Partition function of an Ising spin glass on a small-world ring

Spins σ = ±1 on sites a to i have H = −ΣJσσ′ over 14 bonds.
J = 1: cd, ce, fg, gh
J = −1: ab, ac, ad, ae, ai, bc, de, ef, fh, hi
Bound ln Z at kT = 1.

Bounds are rounded outwards (lower ones down, upper ones up), and the gaps between them come from the printed numbers.

As a trial state, keep only the tree ac, ad, ai, bc, ce, ef, fg, hi. Correlations multiply along it, with t = tanh(1) = 0.7616, so the other bonds' J⟨σσ⟩ are: ab via c, −t²; ae via c, t²; cd via a, t²; de via ac, −t³; fh via ecai, −t⁵; gh via fecai, t⁶. Gibbs–Bogoliubov adds (t² − t³ − t⁵ + t⁶)/T to 9 ln 2 + 8 ln cosh(1), so ln Z ≥ 9.785. Retuning the tree's correlations gives 10.067, with bc moving most, to −0.05.

If a random tree contains each bond with probability ρ, then H is the mean of tree models with couplings J/ρ, and convexity bounds ln Z from above. With the two trees
ab, ac, ad, ai, ce, ef, fg, fh
ae, ai, bc, cd, de, fh, gh, hi
equally likely, ln Z ≤ 9 ln 2 + 6 ln cosh(2) + 2 ln cosh(1) ≤ 15.056. Over all 497 spanning trees, ρ is the effective resistance: it runs from 194/497 on ac to 377/497 on ai. That gives 14.995.

Any n sites can hold Σρ ≤ n − 1, and within that limit the best ρ evens out |J|/ρ. Taking the densest part each time, and then contracting it, gives the bonds among a, b, c, d, e, with Σ|J| = 8 for four tree bonds; then the rest, with Σ|J| = 6 for four tree bonds. So ln Z ≤ 9 ln 2 + 4 ln cosh(2) + 4 ln cosh(3/2) ≤ 14.961, whatever the signs.

Splitting Z by the relative signs of some spins merges them into one, which feels the sum of their fields. Each line bounds one branch's ln Z with its own best ρ, after any constant ΣJσσ′/T among the merged spins.
d = e: field −2a + 2c − f; −1 + 8 ln 2 + 2 ln cosh(5/2) + ln cosh(2) + 4 ln cosh(3/2) ≤ 12.9191
d = −e: field f; 1 + 8 ln 2 + 4 ln cosh(3/2) + 3 ln cosh(1) ≤ 11.2683
d = e = b: field −3a + c − f; −1 + 7 ln 2 + ln cosh(3) + ln cosh(2) + 4 ln cosh(3/2) ≤ 10.9082
d = e = −b: field −a + 3c − f; −1 + 7 ln 2 + ln cosh(3) + ln cosh(2) + 4 ln cosh(3/2) ≤ 10.9082
d = −e = b: field −a − c + f; 1 + 7 ln 2 + 6 ln cosh(3/2) ≤ 10.9847
d = −e = −b: field a + c + f; 1 + 7 ln 2 + 6 ln cosh(3/2) ≤ 10.9847
d = e = b = c: field −4a − f; 6 ln 2 + ln cosh(4) + 4 ln cosh(3/2) ≤ 10.888
d = e = b = −c: field −2a − f; −2 + 6 ln 2 + ln cosh(2) + 4 ln cosh(3/2) ≤ 6.906
d = e = −b = c: field −2a − f; 2 + 6 ln 2 + ln cosh(2) + 4 ln cosh(3/2) ≤ 10.906
d = e = −b = −c: field −f; −4 + 6 ln 2 + 2 ln cosh(3/2) + 3 ln cosh(1) ≤ 3.172
d = −e = b = c: field −2a + f; 6 ln 2 + ln cosh(2) + 4 ln cosh(3/2) ≤ 8.906
d = −e = b = −c: field f; 2 + 6 ln 2 + 2 ln cosh(3/2) + 3 ln cosh(1) ≤ 9.172
d = −e = −b = c: field f; 2 + 6 ln 2 + 2 ln cosh(3/2) + 3 ln cosh(1) ≤ 9.172
d = −e = −b = −c: field 2a + f; 6 ln 2 + ln cosh(2) + 4 ln cosh(3/2) ≤ 8.906
The table sums Z over these branches and those of further splits, giving each its own retuned tree for the lower bound. The spins are picked greedily for the upper bound, in an untimed search. Gaps are relative to ln Z − 9 ln 2, which by enumeration is 4.190.
spins merged | ln Z ≥ | ln Z ≤ | gap | time
de | 10.152 | 13.095 | 70% | 0.07 s
deb | 10.156 | 12.334 | 52% | 0.1 s
debc | 10.222 | 11.871 | 39% | 0.2 s
debcg | 10.357 | 11.875 | 36% | 0.2 s
debcgf | 10.420 | 10.682 | 6.3% | 0.2 s

Of six rings of 3 bonds, abc, ade, cde and fgh are frustrated; of five rings of 4 bonds, abcd, abce, acde and aced are frustrated. Enumeration gives the levels −8 (×4), −6 (×42), −4 (×76), −2 (×92), … and ln Z = 10.428. Bethe's choice ρ = 1 gives 12.311, which the bounds already show to be too high. At other temperatures, without branching, ln Z is bounded as follows.
T | tree ≥ | exact | reweighted ≤
4 | 6.50 | 6.63 | 7.00
2 | 7.31 | 7.61 | 9.01
1/2 | 17.47 | 17.57 | 28.71
1/4 | 33.38 | 33.39 | 56.70